Building Bazley's bound for ¹A₁′, ³E₁′ and ¹E₁′ in H₆⁴⁺ (centred pentagon, R = 1.25 bohr)

Two electrons move in the continuum around fixed nuclei: H(2), H(3), H(4), H(5) and H(6) go round a regular pentagon, at a distance R from H(1) at its centre, where R = 1.25. In atomic units Ĥ = h₁ + h₂ + 1/r₁₂, with h = −∇²/2 − 1/r_H(1) − 1/r_H(2) − 1/r_H(3) − 1/r_H(4) − 1/r_H(5) − 1/r_H(6). Energies omit the nuclear repulsion, 5·1/1.25 + 5·1/1.469 + 5·1/2.378 ≈ 9.506. The point group is D5h, with H(1) at (0, 0, 0) and H(2) at (1.25, 0, 0) and the others placed by symmetry. In each of the sectors ¹A₁′ (totally symmetric), ³E₁′ (transforming like x) and ¹E₁′, the levels are E₀ ≤ E₁ ≤ …, with each multiplet counted once. Which configurations carry the lower bound on E₀?

Bounds are rounded outwards (lower ones down, upper ones up). Gaps and percentages come from the printed numbers.

The states of h below −0.89 are counted by the eigenvalues above 1 of its Birman–Schwinger kernel. Expanding that in 1224 Sturmians, with a bound on the rest, shows that eigenvalue number 29 is at most 0.966, so there are only 28: 5×a₁′ + 4×e₁′ + 3×a₂″ + 3×e₂′ + 2×e₁″ + e₂″. Gaussian orbitals |i⟩ approximate those, and 2×a₁′ + 2×e₂′ + e₁″ + e₁′ more, marked °, allow for correlation. Bounds on their residuals prove h ≥ Σ eᵢ|i⟩⟨i| − 0.89(1 − P), where P projects on all 38. These are the main ones used below, with their radius about the centre of charge, their mean inverse distance from each kind of centre (which shows where they sit) and their e:

orbital | √⟨r²⟩ | ⟨1/r_H(1)⟩ | ⟨1/r_H(2)⟩ | e
1a₁′ | 1.07 | 1.39 | 0.80 | −4.271
1e₁′ | 1.50 | 0.81 | 0.77 | −3.144
1a₂″ | 1.67 | 0.75 | 0.58 | −2.452
2a₁′ | 2.02 | 0.94 | 0.59 | −2.226
1e₂′ | 1.9 | 0.62 | 0.68 | −2.134
1e₁″ | 2.3 | 0.52 | 0.48 | −1.688
3a₁′ | 2.4 | 0.51 | 0.47 | −1.677
2e₁′ | 3.0 | 0.45 | 0.42 | −1.529
4a₁′ | 3.7 | 0.48 | 0.35 | −1.242
4e₁′ | 5.1 | 0.28 | 0.26 | −0.914
6a₁′° | 2.7 | 1.42 | 0.59 | −0.628
5e₂′° | 2.9 | 0.58 | 0.62 | −0.496
5e₁′° | 2.9 | 0.86 | 0.60 | −0.308

Without repulsion a configuration has its bare energy, the sum of its e. A state with an electron outside P is only known to lie above −4.271 − 0.89 = −5.161, a ceiling on every bound from these orbitals. Bazley's projection restores part of the repulsion: by Cauchy–Schwarz, 1/r₁₂ is at least the operator that is (Q r₁₂ Q)⁻¹ on a set Q of configurations and 0 elsewhere, so that replacement lowers every level. A bound is set either by an eigenvalue of the matrix inside Q or by something left outside. Q starts from the lowest configuration. Each later step adds the lowest one outside if that holds the bound down, and otherwise the one that gains most at that step. The first few give a certificate: with their bare energies D on a diagonal and a rounded matrix M ≥ Q r₁₂ Q, completing squares in D + M⁻¹ − x leaves as many negative ones as there are eigenvalues below x. That is done with the exact M⁻¹ and shown rounded, without terms under 0.0005, and rounding M and x can leave it a little below the table's row for the same configurations. The conclusions use each table's last row, and not these short certificates.

¹A₁′ has 7·8/2 (a₁′⊗a₁′) + 5·6/2 (e₁′⊗e₁′) + 3·4/2 (a₂″⊗a₂″) + 5·6/2 (e₂′⊗e₂′) + 3·4/2 (e₁″⊗e₁″) + 1·2/2 (e₂″⊗e₂″) = 71 configurations. From above, 128 correlated Gaussians give −7.6819, which leaves 0.8601 to recover from bare (1a₁′)².

added to Q | its bare energy | bound set by | E₀ ≥ | recovered
(1a₁′)² | −4.271 − 4.271 = −8.542 | Q's matrix | −7.817 | 84.3%
1a₁′ 2a₁′ | −4.271 − 2.226 = −6.497 | Q's matrix | −7.784 | 88.1%
(1e₁′)² | −3.144 − 3.144 = −6.288 | Q's matrix | −7.764 | 90.5%
1e₁′ 2e₁′ | −3.144 − 1.529 = −4.673 | Q's matrix | −7.758 | 91.2%
(1a₂″)² | −2.452 − 2.452 = −4.904 | Q's matrix | −7.754 | 91.6%
1a₁′ 4a₁′ | −4.271 − 1.242 = −5.513 | Q's matrix | −7.751 | 92.0%
1a₁′ 6a₁′° | −4.271 − 0.628 = −4.899 | Q's matrix | −7.745 | 92.7%
all 71 |  | Q's matrix | −7.716 | 96.0%

For the first three, with x = −7.765:

rows of M | rows of M⁻¹, to four decimals | diagonal of D + M⁻¹ − x
1.380  −0.410  0.358 | 0.7967  0.1366  −0.1215 | 0.0197
−0.410  2.029  −0.408 | 0.1366  0.5386  0.0905 | 1.8066
0.358  −0.408  1.889 | −0.1215  0.0905  0.5719 | 2.0489

The quadratic form is about 2.049(v₃ − 0.059v₁ + 0.044v₂)² + 1.803(v₂ + 0.079v₁)² + 0.0014v₁². Outside Q nothing is below 1a₁′ 3a₁′ at −5.948, so E₀ ≥ −7.765, against the table's −7.764.

³E₁′ has 7·5 (a₁′⊗e₁′) + 5·5 (e₁′⊗e₂′) + 3·3 (a₂″⊗e₁″) + 5·4/2 (e₂′⊗e₂′) + 3·1 (e₁″⊗e₂″) = 82 configurations. From above, 128 correlated Gaussians give −6.8467, which leaves 0.5683 to recover from bare 1a₁′ 1e₁′.

added to Q | its bare energy | bound set by | E₀ ≥ | recovered
1a₁′ 1e₁′ | −4.271 − 3.144 = −7.415 | Q's matrix | −6.903 | 90.1%
1e₁′ 2a₁′ | −3.144 − 2.226 = −5.370 | Q's matrix | −6.887 | 92.9%
1e₁′ 1e₂′ | −3.144 − 2.134 = −5.278 | Q's matrix | −6.881 | 94.0%
1a₁′ 2e₁′ | −4.271 − 1.529 = −5.800 | Q's matrix | −6.876 | 94.8%
1e₁′ 4a₁′ | −3.144 − 1.242 = −4.386 | Q's matrix | −6.874 | 95.2%
1e₁′ 6a₁′° | −3.144 − 0.628 = −3.772 | Q's matrix | −6.872 | 95.5%
1a₁′ 5e₁′° | −4.271 − 0.308 = −4.579 | Q's matrix | −6.870 | 95.9%
all 82 |  | Q's matrix | −6.856 | 98.4%

For the first three, with x = −6.882:

rows of M | rows of M⁻¹, to four decimals | diagonal of D + M⁻¹ − x
1.953  −0.430  −0.287 | 0.5401  0.0877  0.0599 | 0.0071
−0.430  2.492  0.230 | 0.0877  0.4193  −0.0317 | 1.9313
−0.287  0.230  2.252 | 0.0599  −0.0317  0.4549 | 2.0589

The quadratic form is about 2.059(v₃ + 0.029v₁ − 0.015v₂)² + 1.931(v₂ + 0.046v₁)² + 0.0013v₁². Outside Q nothing is below 1a₁′ 2e₁′ at −5.800, so E₀ ≥ −6.882, against the table's −6.881.

¹E₁′ has 7·5 (a₁′⊗e₁′) + 5·5 (e₁′⊗e₂′) + 3·3 (a₂″⊗e₁″) + 5·6/2 (e₂′⊗e₂′) + 3·1 (e₁″⊗e₂″) + 1·2/2 (e₂″⊗e₂″) = 88 configurations. From above, 64 correlated Gaussians give −6.5998, which leaves 0.8152 to recover from bare 1a₁′ 1e₁′.

added to Q | its bare energy | bound set by | E₀ ≥ | recovered
1a₁′ 1e₁′ | −4.271 − 3.144 = −7.415 | Q's matrix | −6.724 | 84.8%
1e₁′ 1e₂′ | −3.144 − 2.134 = −5.278 | Q's matrix | −6.702 | 87.5%
1a₁′ 2e₁′ | −4.271 − 1.529 = −5.800 | Q's matrix | −6.685 | 89.5%
1a₁′ 5e₁′° | −4.271 − 0.308 = −4.579 | Q's matrix | −6.677 | 90.5%
1a₁′ 4e₁′ | −4.271 − 0.914 = −5.185 | Q's matrix | −6.667 | 91.8%
1a₂″ 1e₁″ | −2.452 − 1.688 = −4.140 | Q's matrix | −6.664 | 92.1%
1e₁′ 5e₂′° | −3.144 − 0.496 = −3.640 | Q's matrix | −6.661 | 92.5%
all 88 |  | Q's matrix | −6.637 | 95.4%

For the first three, with x = −6.686:

rows of M | rows of M⁻¹, to four decimals | diagonal of D + M⁻¹ − x
1.446  −0.361  −0.379 | 0.7437  0.1155  0.0888 | 0.0147
−0.361  2.212  0.147 | 0.1155  0.4715  −0.0086 | 1.8795
−0.379  0.147  2.984 | 0.0888  −0.0086  0.3468 | 1.2328

The quadratic form is about 1.879(v₂ + 0.061v₁ − 0.005v₃)² + 1.233(v₃ + 0.072v₁)² + 0.0011v₁². Outside Q nothing is below 1e₁′ 2a₁′ at −5.370, so E₀ ≥ −6.686, against the table's −6.685.

Taking out of the full Q every configuration with an orbital of one symmetry lowers the bounds by:

orbitals | ¹A₁′ | ³E₁′ | ¹E₁′
a₁′ | 0.826 (to bare (1a₁′)²) | 0.559 (to bare 1a₁′ 1e₁′) | 0.778 (to bare 1a₁′ 1e₁′)
e₁′ | 0.040 | 0.559 (to bare 1a₁′ 1e₁′) | 0.778 (to bare 1a₁′ 1e₁′)
e₂′ | 0.004 | 0.010 | 0.037
a₂″ | 0.006 | 0.002 | 0.007
e₁″ | 0.002 | 0.002 | 0.007
e₂″ | under 0.001 | under 0.001 | under 0.001

The full bounds took 31 s. In the vector that attains each (uncertified), the slack comes from the projected repulsion and from replacing h by e. Those two parts reach from the unrounded bound up to that vector's own true energy, and so need not add up to the gap to the Gaussians' upper bound. That gap is also given relative to the ionization energy (the ion's ground energy, from a separate trial function, less this level's upper bound: −4.270 + 7.681 = 3.411 for ¹A₁′, −4.270 + 6.846 = 2.576 for ³E₁′, −4.270 + 6.599 = 2.329 for ¹E₁′).

sector | leading weights | true − projected repulsion | ⟨h₁ + h₂⟩ − bare | gap
¹A₁′ | (1a₁′)² 0.978, 1a₁′ 2a₁′ 0.011, (1e₁′)² 0.0072 | 0.8136 − 0.7757 = 0.0379 | 0.0032 | 0.0341 (1.0%)
³E₁′ | 1a₁′ 1e₁′ 0.992, 1e₁′ 2a₁′ 0.0032, 1a₁′ 2e₁′ 0.0022 | 0.5490 − 0.5430 = 0.0060 | 0.0032 | 0.0093 (0.36%)
¹E₁′ | 1a₁′ 1e₁′ 0.977, 1a₁′ 2e₁′ 0.011, 1e₁′ 1e₂′ 0.0064 | 0.7740 − 0.7331 = 0.0409 | 0.0040 | 0.0372 (1.6%)